Pairing of 6 active spin-½ fermions in an evenly spaced ladder of 4-fold levels: quasi-spin bounds

The model keeps six levels at ε = 0, 1, 2, 3, 4, 5 (in model units), with room for Ω = 2, 2, 2, 2, 2, 2 time-reversed pairs. All 6 spin-½ fermions are paired (seniority 0). With p_j pairs in level j, and S₊ = Σ S_j₊ creating a pair in any state,
H = 2 p₂ + 4 p₃ + 6 p₄ + 8 p₅ + 10 p₆ − G S₊S₋, G = 1.
Bound the lowest energy E in this sector.

Bounds are rounded outwards (lower ones down, upper ones up), and the terms that go into them to the safe side. Gaps come from the printed numbers, unless stated otherwise.

The levels are quasi-spins 1, 1, 1, 1, 1, 1, with S_j₊S_j₋ = p_j(Ω_j − p_j + 1). The Fermi sea p = (2, 1, 0, 0, 0, 0) gives E ≤ 2 − 1·(2·1 + 1·2) = −2. The total quasi-spin is ≤ 6, so its Casimir gives S₊S₋ ≤ 3·10 = 30 and E ≥ 2 − 1·30 = −28. The state φ that attains 30 fills each level to 1/4, and has energy (1/4)·60 − 30 ≤ −15.00.

Cauchy–Schwarz. With weights w = 0.245, 0.203, 0.169, 0.145, 0.126, 0.112 of sum 1, S₊S₋ ≤ Σ S_j₊S_j₋/w_j, so H ≥ Σ f_j(p_j) with convex f_j:
f₁ = −(1/0.245) p(3 − p), increments −8.16, 0
f₂ = 2 p − (1/0.203) p(3 − p), increments −7.85, 2.00
f₃ = 4 p − (1/0.169) p(3 − p), increments −7.83, 4.00
f₄ = 6 p − (1/0.145) p(3 − p), increments −7.79, 6.00
f₅ = 8 p − (1/0.126) p(3 − p), increments −7.87, 8.00
f₆ = 10 p − (1/0.112) p(3 − p), increments −7.86, 10.00
The 3 smallest increments end at −7.86 (next: −7.85) and give p = (1, 0, 0, 0, 1, 1), so E ≥ −8.164 + 0 + 0 + 0 − 7.874 − 7.858 ≥ −23.90.

Cooper pairs as bosons. Since p_j ≥ S_j₊S_j₋/Ω_j, Cauchy–Schwarz shows that each pair has at least the energy z, for any z < 0 with G Σ Ω_j/(2ε_j − z) ≤ 1. At z = −7.952 that sum is 1·(2/7.952 + 2/9.952 + 2/11.952 + 2/13.952 + 2/15.952 + 2/17.952) < 1, so E ≥ 3·(−7.952) ≥ −23.86.

Two-level pieces. Write H as a sum of five pieces, each with one step of the spectrum and a share of G, so that E is at least the sum of their minima. With q pairs above level k, a piece is tridiagonal in q, for two quasi-spins that Perron–Frobenius makes maximal.
k | piece | quasi-spins | q | lowest ≥
1 | 2 q − 0.23 S₊S₋ | 1, 5 | 1 to 3 | −2.525
2 | 2 q − 0.27 S₊S₋ | 2, 4 | 0 to 3 | −4.841
3 | 2 q − 0.24 S₊S₋ | 3, 3 | 0 to 3 | −5.016
4 | 2 q − 0.18 S₊S₋ | 4, 2 | 0 to 3 | −4.191
5 | 2 q − 0.08 S₊S₋ | 5, 1 | 0 to 2 | −2.048
Piece 1 has diagonal (−0.76, −0.6, 0.48) and off-diagonal −0.23·(6, √48). Shifted by 2.525, its pivots are 1.77, 0.846, 0.0037 > 0.
Piece 2 has diagonal (−1.62, −1.78, −0.86, 1.14) and off-diagonal −0.27·(√48, √84, √72). Shifted by 4.841, its pivots are 3.22, 1.97, 0.880, 0.016 > 0.
Piece 5 has diagonal (−1.92, 0.4, 3.04) and off-diagonal −0.08·(√48, 6). Shifted by 2.048, its pivots are 0.128, 0.0480, 0.29 > 0.
Summing all five, E ≥ −18.63.

Barta. No off-diagonal element of H is positive, so E is at least the least local energy Hψ/ψ of any ψ > 0. With the amplitude Π x_j^p_j on each placement of the 3 pairs, Hψ/ψ = Σ 2ε_j p_j − G[3 + (Σ p_j/x_j)(Σ (Ω_j − p_j) x_j)]. For x = 1, 0.8, 0.667, 0.571, 0.5, 0.444, the five lowest of the 50 fillings p and the highest are
(0, 0, 0, 2, 1, 0): 20 − 1·(3 + 5.50263·6.322) ≥ −17.788
(0, 0, 1, 2, 0, 0): 16 − 1·(3 + 5.0019·6.155) ≥ −17.787
(0, 2, 1, 0, 0, 0): 8 − 1·(3 + 3.99926·5.697) ≥ −17.784
(2, 1, 0, 0, 0, 0): 2 − 1·(3 + 3.25·5.164) ≥ −17.783
(0, 0, 2, 1, 0, 0): 14 − 1·(3 + 4.7499·6.059) ≥ −17.780
(1, 0, 0, 0, 0, 2): 20 − 1·(3 + 5.5046·6.076) ≥ −16.446
So E ≥ −17.788.

The projected BCS state (S₁₊ + 0.82 S₂₊ + 0.68 S₃₊ + 0.58 S₄₊ + 0.5 S₅₊ + 0.44 S₆₊)³|0⟩/3! has a squared norm of about 23.0, the t³ coefficient of (1 + t)² (1 + 0.6724 t)² (1 + 0.4624 t)² (1 + 0.3364 t)² (1 + 0.25 t)² (1 + 0.1936 t)². It has ⟨p⟩ ≈ 0.893, 0.680, 0.507, 0.387, 0.298, 0.236 and, from unrounded values, Σ 2ε_j⟨p_j⟩ ≤ 10.44939 and ⟨S₊S₋⟩ ≥ 27.78719, so E ≤ 10.44939 − 1·27.78719 ≤ −17.3378. Barta's least and greatest local energies Hψ/ψ for a converged ψ > 0 (50 components, 30 ms) give −17.3406 ≤ E ≤ −17.3405, with ⟨p⟩ ≈ 0.894, 0.682, 0.510, 0.385, 0.296, 0.232. That upper bound is a gain of 15.3405 on the sea, of which this projected state misses 0.018%.

The column G = 1 gives the gap from each lower bound above to −17.3405, as a share of that gain. The other two use their own gains, and retuned, unrounded bounds.
method | G = 0.25 | G = 1 | G = 4 | time
Casimir | 619% | 69% | 14% | <1 ms
Cauchy–Schwarz | 128% | 43% | 26% | 20 ms
bosons | 217% | 42% | 9.6% | 0.2 s
two-level pieces | 133% | 8.4% | 0.41% | 0.1 s
Barta | 61% | 2.9% | 0.13% | 30 ms